Planar squeezing of a spin 4: bounds from sums of squares

How closely can a spin have both S_x = 5 and S_y = 0? The mean of (S_x − 5)² + 4 S_y² is that of H + 25. On the 9 states of S = 4, with [S_x, S_y] = iS_z,
H = S_x² + 4 S_y² − 10 S_x.
Bound the lowest eigenvalue E.

Bounds are rounded outwards (lower ones down, upper ones up). Gaps and percentages come from the printed numbers, unless stated otherwise.

A coherent state along the unit vector n has ⟨S_x²⟩ = 14 n_x² + 2, so ⟨H⟩ = 14 n_x² + 56 n_y² − 40 n_x + 10. At n = (1, 0, 0), E ≤ −16.00. At the unrounded minimum the curvatures of ⟨H⟩/S are 3.000 and 31.00, so harmonic fluctuations would lower its −16.000 by (√31.00 − √3.000)²/4, to −19.678 (uncertified). With m the projection on the unrounded best n, the states m = 3 and 2 lie 17.0 and 32.0 above m = 4, and |⟨4|H|2⟩| ≈ 10.6. Mixing m ≥ 2 gives E ≤ −19.183 and m ≥ 0 gives E ≤ −19.765.

Berezin–Lieb. H is an integral over coherent-state projectors, which resolve the identity, of a function found by S_x → 5 n_x and S_x² → 5·5.5 n_x² − 2.5. So E is at least that function's minimum on the sphere. The function is 27.5 n_x² + 110 n_y² − 50 n_x − 12.5. Completing squares, E ≥ −12.5 − 25²/27.5 ≥ −35.23.

Real squares. Adding 0.1 times the Casimir S_x² + S_y² + S_z² = 20 gives H + 2 = 1.1 S_x² + 4.1 S_y² + 0.1 S_z² − 10 S_x. Completing each square, E ≥ −2 − 5²/1.1 ≥ −24.73. Equality would need the sharp values S_x ≈ 4.55, S_y = 0 and S_z = 0, against ΔS_y ΔS_z ≥ |⟨S_x⟩|/2 ≈ 2.275.

Complex squares are positive too, and bring in the commutators:
A = 1.26 S_x − 4.475, A†A = 1.5876 S_x² − 11.277 S_x + 20.025625,
B = 0.26 S_z − 1.05 iS_y, B†B = 1.1025 S_y² + 0.0676 S_z² − 0.273 S_x.
With 0.26 times the Casimir,
H + 5.2 = 1.26 S_x² + 4.26 S_y² + 0.26 S_z² − 10 S_x = A†A/1.26 + B†B/0.26 + r S_y² − 4.475²/1.26,
where r = 4.26 − 1.05²/0.26 ≈ 0.020 > 0. So E ≥ −5.2 − 4.475²/1.26 ≥ −21.10.

Diagonalization gives E ≤ −19.82527, which is about 3.83 below the best coherent state's −16.000. Gaps are shares of that 3.83. The ground state's unrounded moments give ⟨A†A/1.26⟩ ≈ 0.82, ⟨B†B/0.26⟩ ≈ 0.44 and ⟨r S_y²⟩ ≈ 0.014. The harmonic estimate is too high by 3.8%. The best sums of squares of polynomials of degree d in the spin give these bounds, beside the (uncertified) moments of their dual solutions. Each row has its own certificate, which isn't printed, so d = 1 can beat the rounded squares above.
d | operators | E ≥ | gap | ⟨S_x²⟩ | ⟨S_y²⟩ | ⟨S_z²⟩ | ⟨S_x⟩ | time
1 | 4 | −21.08416 | 33% | 12.48 | 0.44 | 7.08 | 3.53 | 30 ms
2 | 9 | −19.82634 | 0.028% | 14.40 | 0.72 | 4.87 | 3.71 | 70 ms
3 | 16 | −19.82529 | 0.00052% | 14.41 | 0.72 | 4.87 | 3.71 | 0.2 s
exact | – | −19.82528 | – | 14.41 | 0.72 | 4.87 | 3.71 | –

For other spins, with the linear terms multiplied by S/4, the energy, that scale and each method's gap are below. The row S = 4 uses the figures above, and the others unrounded ones.
S | E ≤ | scale | Berezin–Lieb | real squares | d = 1 | d = 2
2 | −3.65 | 1.65 | 558% | 158% | 61% | ≤0.01%
4 | −19.82 | 3.83 | 402% | 128% | 33% | 0.028%
8 | −88.42 | 8.42 | 339% | 111% | 18% | 0.012%
16 | −369.91 | 17.9 | 308% | 99% | 9.9% | ≤0.01%